BHe⁶⁺ at a bond length of 3, lowest π state: bounding the mean inverse distance from the nucleus of charge 2 from both sides by a moment bootstrap

An electron moves around two fixed nuclei on the z axis: A, of charge 5, at z = −1.5, and B, of charge 2, at z = 1.5. The boron nucleus is A, not B. The electron's distances are a from A and b from B. E is the lowest level with angular momentum 1 about the z axis. In atomic units, without the constant Coulomb energy between A and B,
  H = −∇²/2 + V, with V = −5/a − 2/b.
Take it as known from a trial state that E ≤ −3.77946. The trial state's other means are not bounds, however. The task is to bound the mean inverse distance from the nucleus of charge 2 in the exact state, without a basis set.

The configurations are |a − b| ≤ 3 ≤ a + b. Let c = (a² + b² − 9)/(2ab), the cosine of the angle between the directions to A and B. The lowest state is unique and has no nodes beyond those that its symmetry forces, so it is χ times a function of a and b, where χ = x + iy. As ∇²χ = 0, ∇²(χf) = χΔf, where Δf = ∇²f + 2∇χ·∇f/χ. Then
  |∇a|² = 1, |∇b|² = 1, ∇a·∇b = c, Δa = 4/a, Δb = 4/b.
The quantity to bound is the mean of O = 1/b. In the trial state, which comes from a large variational calculation, this mean is about 0.3302 (computed).

Let ψ be the lowest state, ⟨X⟩ the mean of X with weight |ψ|², and g = ∇ ln(ψ/χ). For any function f, ⟨f(H − E)⟩ = 0, which after integrating by parts reads
  ⟨f|g|²/2 + f(V − E) − Δf/4⟩ = 0.
For any vector field Y, integrating by parts gives
  ⟨Y·g + div Y/2⟩ = 0,
where div includes the weight |χ|², so that div(h∇v) = ∇h·∇v + hΔv. Here Y and ∇f must stay bounded near the charges, have no jumps, and grow at most like a power, so that no boundary term is left. The bootstrap keeps a few of these identities, forgets that they come from a wave function, and allows any probability distribution of the configuration and of g that satisfies them. The bound is the most extreme mean of any allowed distribution. An identity that this distribution already satisfies can't improve it alone. One that it violates may not either, if other distributions tie with it. To prove a bound, add the identities with multipliers, so that f and Y become sums. Completing the square in g gives
  ⟨f(V − E) − Δf/4 + div Y/2 − |Y|²/(2f)⟩ ≤ 0, provided that f ≥ 0.
As f ≥ 0, this stays true with E raised to −3.77946. Call the function in these brackets U. Then if O + U ≥ C everywhere, ⟨O⟩ ≥ C, and if O − U ≤ C everywhere, ⟨O⟩ ≤ C. “Proved” means that this was verified rigorously for all configurations by Bernstein subdivision. Proved bounds are rounded outwards. Limits are for ε → 0⁺, and a vanishing probability can still add to a mean that is large there. The distributions are rounded, so they meet even the kept identities only to within about 3% of their terms.

Each round scans a list of 27 simple identities (26 for the upper bound) for single additions, taking each f with its matching Y. It also looks for groups, by adding all the identities up to some degree and, if they gain, dropping the least useful in turn. It sets aside additions that gain too little, are numerically doubtful, or would bring more than 6 new identities or 14 in all. Of the rest it keeps the one with the largest estimate of ln(old gap/new gap)/(n + 1), even if another has a better bound. Here n is the number of identities added, and the gap is to the trial state's mean of O. Any other additions shown are picked afterwards, and only if their bounds are worse and don't nearly tie. The tests on the distributions also come afterwards, and play no part in the choice.

First the lower bound. Start with (1), (2) and (3):
  (1) f = 1: ⟨|g|²⟩/2 − 5⟨1/a⟩ − 2⟨1/b⟩ − E = 0.
  (2) Y = ∇a: ⟨∇a·g⟩ + 2⟨1/a⟩ = 0.
  (3) Y = ∇b: ⟨∇b·g⟩ + 2⟨1/b⟩ = 0.
With f = 0.5 and Y = 1.25∇a, ⟨O⟩ ≥ 0.3272 is proved.
The allowed distribution with the smallest ⟨O⟩ is about this one (computed), which no wave function has:
  probability 0.471 at a = 1, b = 4 (on the axis, on the side of A), with g = −2.5∇a
  probability 0.33 at a = 0.5, b = 2.5 (between A and B, on the side of A), with g = −2.5∇a
  probability 0.17 at a = 1.5, b = 3.5 (on the side of A), with g = −2.5∇a
  probability 0.029 at a = 4, b = 1 (on the axis, on the side of B), with g = −2.5∇a

Round 1. Some of the candidate identities, tested on this distribution with E = −3.77946:
  (4) f = b²: ⟨b²|g|²⟩/2 − 5/2 − 5⟨b²/a⟩ − 2⟨b⟩ − E⟨b²⟩ = 0.
    Here the left side is 36.6 − 2.5 − 65.3 − 6.7 + 44.3 ≈ 6.4.
  (5) Y = b²∇a: ⟨b²∇a·g⟩ + 2⟨b²/a⟩ + ⟨bc⟩ = 0.
    Here the left side is −29.3 + 26.1 + 1.4 ≈ −1.8.
  (6) Y = b²∇b: ⟨b²∇b·g⟩ + 3⟨b⟩ = 0.
    Here the left side is −16.5 + 10.0 ≈ −6.5.
  (7) f = b: ⟨b|g|²⟩/2 − ⟨1/b⟩ − 2 − 5⟨b/a⟩ − E⟨b⟩ = 0.
    Here the left side is 10.4 − 0.3 − 2.0 − 19.7 + 12.6 ≈ 1.0.
  (8) Y = b∇a: ⟨b∇a·g⟩ + 2⟨b/a⟩ + ⟨c⟩/2 = 0.
    Here the left side is −8.33 + 7.88 + 0.13 ≈ −0.32.
  (9) Y = b∇b: ⟨b∇b·g⟩ + 5/2 = 0.
    Here the left side is −3.50 + 2.50 ≈ −1.00.
  (10) Y = a∇a: ⟨a∇a·g⟩ + 5/2 = 0.
    Here the left side is −2.52 + 2.50 ≈ −0.02.
  (11) f = a: ⟨a|g|²⟩/2 − ⟨1/a⟩ − 5 − 2⟨a/b⟩ − E⟨a⟩ = 0.
    Here the left side is 3.15 − 1.25 − 5.00 − 0.75 + 3.81 ≈ −0.04.
  (12) Y = a∇b: ⟨a∇b·g⟩ + 2⟨a/b⟩ + ⟨c⟩/2 = 0.
    Here the left side is −1.39 + 0.75 + 0.13 ≈ −0.51.
Adding identities to those kept so far would give (computed):
  (4), (5) and (6): ⟨O⟩ ≥ 0.32759
  (7), (8), (9) and (10): ⟨O⟩ ≥ 0.32945
  (10), (11) and (12): no gain (meaning under about 1% of what is left to gain)
Keep (7), (8), (9) and (10). Leaving one of them out would give, for example (computed):
  (7), (8) and (9) alone: ⟨O⟩ ≥ 0.32757
  (7), (8) and (10) alone: ⟨O⟩ ≥ 0.32866
With f = 0.47963 + 0.0913b and Y = (1.134 − 0.003a + 0.25b)∇a + (0.0598 + 0.0024b)∇b, ⟨O⟩ ≥ 0.32943 is proved.
The allowed distribution with the smallest ⟨O⟩ is about this one (computed), which no wave function has:
  probability 0.65 at a = 0.87, b = 2.93 (on the side of A), with g = −2.49∇a − 0.089∇b
  probability 0.23 at a = 0.93, b = 3.93 (on the axis, on the side of A), with g = −2.52∇a − 0.083∇b
  probability 0.083 at a = 0.33, b = 2.67 (between A and B, on the side of A), with g = −2.49∇a − 0.092∇b
  probability 0.037 at a = 5, b = 2 (on the axis, on the side of B), with g = −2.44∇a − 0.098∇b

Round 2. Some of the candidate identities, tested on this distribution with E = −3.77946:
  (13) f = ab: ⟨ab|g|²⟩/2 − ⟨a/b⟩ − ⟨b/a⟩ − 2⟨a⟩ − 5⟨b⟩ − ⟨c⟩/2 − E⟨ab⟩ = 0.
    Here the left side is 9.4 − 0.4 − 3.8 − 2.0 − 15.5 − 0.1 + 11.1 ≈ −1.3.
  (14) Y = ab∇a: ⟨ab∇a·g⟩ + 5⟨b⟩/2 + ⟨ac⟩/2 = 0.
    Here the left side is −7.44 + 7.76 + 0.20 ≈ 0.52.
  (15) Y = ab∇b: ⟨ab∇b·g⟩ + 5⟨a⟩/2 + ⟨bc⟩/2 = 0.
    Here the left side is −3.38 + 2.48 + 0.44 ≈ −0.46.
  (11) as above.
    Here the left side is 3.16 − 1.25 − 5.00 − 0.70 + 3.75 ≈ −0.04.
  (12) as above.
    Here the left side is −1.11 + 0.70 + 0.11 ≈ −0.30.
Adding identities to those kept so far would give (computed):
  (13), (14) and (15): ⟨O⟩ ≥ 0.32956
  (11): ⟨O⟩ ≥ 0.32962
  (12): ⟨O⟩ ≥ 0.32954
Keep (11). With f = 0.4975 − 0.004a + 0.10043b and Y = (1.167 − 0.0133a + 0.276b)∇a + (0.0679 + 0.0024b)∇b, ⟨O⟩ ≥ 0.3296 is proved.
The allowed distribution with the smallest ⟨O⟩ is about this one (computed), which no wave function has:
  probability 0.687 at a = 0.86, b = 2.9 (on the side of A), with g = −2.49∇a − 0.095∇b
  probability 0.21 at a = 0.89, b = 3.89 (on the axis, on the side of A), with g = −2.52∇a − 0.087∇b
  probability 0.082 at a = 2.3, b = 2.6 (on the side of A), with g = −2.47∇a − 0.099∇b
  probability 0.021 at a = 0.115, b = 2.885 (between A and B, on the side of A), with g = −2.49∇a − 0.095∇b
  probability 0.026ε at a = 1/ε, b = 1/ε + 3 (far away, on the axis, on the side of A), with g = −2.72∇a − 0.025∇b

Round 3. Some of the candidate identities, tested on this distribution with E = −3.77946:
  (13) as above.
    Here the left side tends to +∞.
  (14) as above.
    Here the left side tends to −∞.
  (15) as above.
    Here the left side tends to −∞.
  (16) f = a²: ⟨a²|g|²⟩/2 − 5/2 − 2⟨a²/b⟩ − 5⟨a⟩ − E⟨a²⟩ = 0.
    Here the left side tends to +∞.
  (17) Y = a²∇a: ⟨a²∇a·g⟩ + 3⟨a⟩ = 0.
    Here the left side tends to −∞.
  (18) Y = a²∇b: ⟨a²∇b·g⟩ + 2⟨a²/b⟩ + ⟨ac⟩ = 0.
    Here the left side tends to −∞.
  (4) as above.
    Here the left side tends to +∞.
  (5) as above.
    Here the left side tends to −∞.
  (6) as above.
    Here the left side tends to −∞.
  (12) as above.
    Here the left side is −0.791 + 0.650 + 0.115 ≈ −0.026.
Adding identities to those kept so far would give (computed):
  (13), (14) and (15): ⟨O⟩ ≥ 0.32966
  (16), (17) and (18): ⟨O⟩ ≥ 0.32964
  (4), (5) and (6): ⟨O⟩ ≥ 0.32986
  (12): no gain
Keep (4), (5) and (6). Leaving one of them out would give, for example (computed):
  (4) and (5) alone: ⟨O⟩ ≥ 0.32978
With f = 0.54958 − 0.01a + 0.10366b + 0.0002b² and Y = (1.2737 − 0.0289a + 0.293b − 0.0002b²)∇a + (0.07377 + 0.00374b − 0.0003b²)∇b, ⟨O⟩ ≥ 0.32984 is proved.
One more round was tried, but did not end in a better proved bound.

Now the upper bound. Start with (1), (2) and (3).
With f = 0.2 and Y = 0.5∇a + 0.7∇b, ⟨O⟩ ≤ 2.9 is proved.

Round 1. Some of the candidate identities:
  (19) f = ab²: ⟨ab²|g|²⟩/2 − 5⟨a⟩/2 − ⟨b²/a⟩ − 2⟨ab⟩ − 5⟨b²⟩ − ⟨bc⟩ − E⟨ab²⟩ = 0.
  (20) Y = ab²∇a: ⟨ab²∇a·g⟩ + 5⟨b²⟩/2 + ⟨abc⟩ = 0.
  (21) Y = ab²∇b: ⟨ab²∇b·g⟩ + 3⟨ab⟩ + ⟨b²c⟩/2 = 0.
  (22) f = a³: ⟨a³|g|²⟩/2 − 9⟨a⟩/2 − 2⟨a³/b⟩ − 5⟨a²⟩ − E⟨a³⟩ = 0.
  (23) Y = a³∇a: ⟨a³∇a·g⟩ + 7⟨a²⟩/2 = 0.
  (24) Y = a³∇b: ⟨a³∇b·g⟩ + 2⟨a³/b⟩ + 3⟨a²c⟩/2 = 0.
Adding identities to those kept so far would give (computed):
  (19), (20) and (21): no gain
  (10), (11) and (12): ⟨O⟩ ≤ 0.58
  (22), (23) and (24): ⟨O⟩ ≤ 0.40
Keep (22), (23) and (24). Leaving one of them out would give, for example (computed):
  (22) and (23) alone: no gain
With f = 0.297 + 0.0121a³ and Y = (0.75 − 0.009a³)∇a + (0.06 + 0.042a³)∇b, ⟨O⟩ ≤ 0.406 is proved.

Round 2. Adding identities to those kept so far would give (computed):
  (7), (8) and (9): ⟨O⟩ ≤ 0.371
  (7) and (12): ⟨O⟩ ≤ 0.359
  (10): ⟨O⟩ ≤ 0.401
  (18): ⟨O⟩ ≤ 0.399
  (10), (11) and (12): ⟨O⟩ ≤ 0.391
Keep (7) and (12). Leaving one of them out would give, for example (computed):
  (7) alone: no gain
  (12) alone: ⟨O⟩ ≤ 0.396
With f = 0.336 + 0.034b + 0.0071a³ and Y = (1.1 − 0.01a³)∇a + (−0.022 + 0.14a + 0.024a³)∇b, ⟨O⟩ ≤ 0.36 is proved.
The allowed distribution with the largest ⟨O⟩ is about this one (computed), which no wave function has:
  probability 0.476 at a = 1.39, b = 3.64 (on the side of A), with g = −2.24∇a − 0.5∇b
  probability 0.3 at a = 0.85, b = 2.15 (between A and B, on the side of A), with g = −2.65∇a − 0.27∇b
  probability 0.21 at a = 0.39, b = 3.39 (on the axis, on the side of A), with g = −2.43∇a − 0.075∇b
  probability 0.014 at a = 3.2, b = 1.1 (on the side of B), with g = −1.27∇a − 2∇b
  probability 0.013ε at a = 3 + ε, b = ε (at B), with g = −1.57∇a − 1.98∇b

Round 3. Some of the candidate identities, tested on this distribution with E = −3.77946:
  (9) as above.
    Here the left side is −3.52 + 2.50 ≈ −1.02.
  (15) as above.
    Here the left side is −4.01 + 2.61 + 0.57 ≈ −0.83.
  (6) as above.
    Here the left side is −14.6 + 9.3 ≈ −5.3.
  (10) as above.
    Here the left side is −2.58 + 2.50 ≈ −0.08.
Adding identities to those kept so far would give (computed):
  (9): ⟨O⟩ ≤ 0.3531
  (15): ⟨O⟩ ≤ 0.3521
  (6): ⟨O⟩ ≤ 0.3542
  (10): no gain
Keep (15). With f = 0.5299 + 0.01b + 0.0046a³ and Y = (1.4 − 0.016a³)∇a + (0.006 + 0.16a − 0.02ab + 0.025a³)∇b, ⟨O⟩ ≤ 0.353 is proved.
The allowed distribution with the largest ⟨O⟩ is about this one (computed), which no wave function has:
  probability 0.825 at a = 1.12, b = 3.18 (on the side of A), with g = −2.42∇a − 0.26∇b
  probability 0.13 at a = 0.73, b = 2.27 (between A and B, on the side of A), with g = −2.51∇a − 0.18∇b
  probability 0.033 at a = 0.1, b = 3.1 (on the axis, on the side of A), with g = −2.5∇a − 0.028∇b
  probability 0.012 at a = 3.9, b = 2.4 (on the side of B), with g = −0.55∇a − 2.33∇b
  probability 0.02ε at a = 3 + ε, b = ε (at B), with g = −1.48∇a − 1.77∇b

Round 4. Some of the candidate identities, tested on this distribution with E = −3.77946:
  (8) as above.
    Here the left side is −7.58 + 7.55 + 0.09 ≈ 0.06.
  (9) as above.
    Here the left side is −2.44 + 2.50 ≈ 0.06.
  (10) as above.
    Here the left side is −2.64 + 2.50 ≈ −0.14.
  (4) as above.
    Here the left side is 29.5 − 2.5 − 57.8 − 6.1 + 35.5 ≈ −1.4.
  (5) as above.
    Here the left side is −23.4 + 23.1 + 0.7 ≈ 0.4.
  (16) as above.
    Here the left side is 4.14 − 2.50 − 1.22 − 5.35 + 4.86 ≈ −0.07.
  (11) as above.
    Here the left side is 3.37 − 1.25 − 5.00 − 0.83 + 4.04 ≈ 0.33.
  (18) as above.
    Here the left side is −1.43 + 1.22 + 0.25 ≈ 0.04.
Adding identities to those kept so far would give (computed):
  (8): ⟨O⟩ ≤ 0.3519
  (9): no gain
  (10) and (11): ⟨O⟩ ≤ 0.3517
  (4), (5), (10), (16) and (18): ⟨O⟩ ≤ 0.3390
Keep (4), (5), (10), (16) and (18). Leaving one of them out would give, for example (computed):
  (4), (5), (10) and (16) alone: ⟨O⟩ ≤ 0.3418
  (4), (5), (10) and (18) alone: ⟨O⟩ ≤ 0.3477
With f = 0.5663 + 0.008b − 0.04a² − 0.013b² + 0.0156a³ and Y = (1.38 − 0.12a − 0.02b² − 0.001a³)∇a + (0.02 + 0.2a − 0.06a² − 0.047ab + 0.039a³)∇b, ⟨O⟩ ≤ 0.3394 is proved.

Together, 0.32984 ≤ ⟨O⟩ ≤ 0.3394.